Ground-state bootstrap of a double well coupled to three harmonic modes

On the whole of ℝ⁴, with ħ = 1, H = ½(p_x² + p_y² + p_z² + p_w²) + V and
  V = 0.5(x² − 1)² + 3(y − x)² + 0.5(z − x²)² + 2(w − x²/2)².
Bound the ground energy E₀ on both sides.

Bounds, including derived ones, are rounded outwards (lower ones down, upper ones up). Widths and growth factors come from the printed numbers, and keep two significant digits.

Expanded, V = 1.5x⁴ − x²z − 2x²w + 2x² − 6xy + 3y² + 0.5z² + 2w² + 0.5. The ground state is invariant under (x, y) → (−x, −y). The partial derivatives of V are
  V_x = 6x³ − 2xz − 4xw + 4x − 6y
  V_y = −6x + 6y
  V_z = −x² + z
  V_w = −2x² + 4w
Stationarity, ⟨[H, O]⟩ = 0, gives
  O = xp_x: ⟨p_x²⟩ = 6⟨x⁴⟩ − 2⟨x²z⟩ − 4⟨x²w⟩ + 4⟨x²⟩ − 6⟨xy⟩
  O = yp_y: ⟨p_y²⟩ = −6⟨xy⟩ + 6⟨y²⟩
  O = zp_z: ⟨p_z²⟩ = −⟨x²z⟩ + ⟨z²⟩
  O = wp_w: ⟨p_w²⟩ = −2⟨x²w⟩ + 4⟨w²⟩
  O = p_z: −⟨x²⟩ + ⟨z⟩ = 0
  O = p_w: −2⟨x²⟩ + 4⟨w⟩ = 0
So E₀ = ⟨ε⟩, with ε = 4.5x⁴ − 2.5x²z − 5x²w + 4x² − 12xy + 6y² + z² + 4w² + 0.5.

Every state has ⟨O†O⟩ ≥ 0, and the ground state also has ⟨O†[H, O]⟩ ≥ 0, as O cannot lower its energy. For O = ∂_x + W, with a polynomial W, these are ⟨P⟩ ≥ 0 and ⟨N⟩ ≥ 0, where
  P = xV_x + W² − W_x, N = ½V_xx − 2WV_x + 0.5|∇W|², and likewise in the other variables.

From below:
  O = ∂_x + 1.9x − 1.6y: P₁ = 6x⁴ − 2x²z − 4x²w + 7.61x² − 12.08xy + 2.56y² − 1.9
  O = ∂_y − 1.6x + 1.8y: P₂ = 2.56x² − 11.76xy + 9.24y² − 1.8
  O = ∂_z + z − x²: P₃ = x⁴ − 3x²z + 2z² − 1
  O = ∂_w + 2w − x²: P₄ = x⁴ − 6x²w + 8w² − 2
  ε − 0.5P₁ − 0.5P₂ − 0.5P₃ − 0.5P₄ = 0.5x⁴ − 1.085x² − 0.08xy + 0.1y² + 3.85
This equals 3.22 + Σ vᵀGv, where the positive pivots of G's Gaussian elimination show that it is a sum of squares:
  v = (x², 1), G = [0.5, −0.5525; −0.5525, 0.63], pivots ≈ 0.50, 0.019
  v = (y, x), G = [0.1, −0.04; −0.04, 0.02], pivots ≈ 0.10, 0.0040
Hence E₀ ≥ 3.22.

Give weight 1 to x and weight 2 to y, z, w and each momentum. Both conditions, for all O up to a total weight, and stationarity, for products of two such O, form a semidefinite program in the moments. Its least and greatest ⟨H⟩ bound E₀, and its duals are checked exactly. The width between the bounds is relative to the zero-point energy, E₀ − min V ≈ 3.89.

constraints | free moments | lower | upper | width | seconds
⟨V⟩ with position moments only | 11 | 0 | none | — | 0.02
weight 2, without ⟨O†[H, O]⟩ ≥ 0 | 8 | 3.29 | none | — | 0.03
weight 2 (10 operators) | 8 | 3.29 | 4.37 | 0.28 | 0.05
weight 3 (18 operators) | 24 | 3.874 | 4.05 | 0.045 | 0.1
weight 4 (54 operators) | 66 | 3.89285 | 3.89319 | 8.7×10⁻⁵ | 2
weight 5 (90 operators) | 176 | 3.8929938 | 3.8930039 | 2.6×10⁻⁶ | 15

Trial states give E₀ ≤ 4.39 (Hartree product) and E₀ ≤ 3.8929994 (20 oscillator states a variable). The bootstrap's upper bound passes the first at weight 2.

With constraints left out at weight 4, each bound's distance from the opposite end of the best interval, [3.8929938, 3.8929994], grows by the factor in brackets:

restriction | lower | upper
no product of two momenta | 3.8913 (×11) | 3.8978 (×24)
no O above weight 2 mixes variables | 3.844 (×330) | 4.10 (×1100)
⟨O†[H, O]⟩ ≥ 0 only to weight 3, stationarity kept | 3.880 (×87) | 4.04 (×750)
no O of weight 4 acts on z | 3.89252 (×3.2) | 3.8984 (×28)
no O of weight 4 acts on w | 3.89250 (×3.3) | 3.8979 (×25)

The same constraints bound other means. The further columns are uncertified.

mean of | certified at weight 4 | a loose optimum at weight 2, without ⟨O†[H, O]⟩ ≥ 0 | Hartree product state
z | [0.40333, 0.40388] | 1.06 | 0.20
w | [0.20166, 0.20194] | 0.53 | 0.098
x² | [0.40333, 0.40388] | 1.06 | 0.20
y² | [0.45809, 0.45868] | 1.08 | 0.20
z² | [0.71048, 0.71077] | 1.63 | 0.54
w² | [0.31018, 0.31025] | 0.53 | 0.26
xy | [0.28972, 0.29030] | 0.93 | 0 within 10⁻⁴
zw | [0.11076, 0.11091] | 0.56 | 0.019
y²w² | [0.16720, 0.16745] | not fixed | 0.053

The covariance of x and y is in [0.28972, 0.29030], so they are correlated. O = 0.93x + y + 0.31xz + 0.28xw − 0.15x³ has zero mean, ⟨O[H, O]⟩ ≤ 1.015 and ⟨O²⟩ ≥ 1.5604, so E₁ − E₀ ≤ 0.651 (diagonalization gives 0.624). The variance of y is at least 0.458, so the dipole sum rule makes its polarizability at least 4 × 0.458² ≥ 0.839.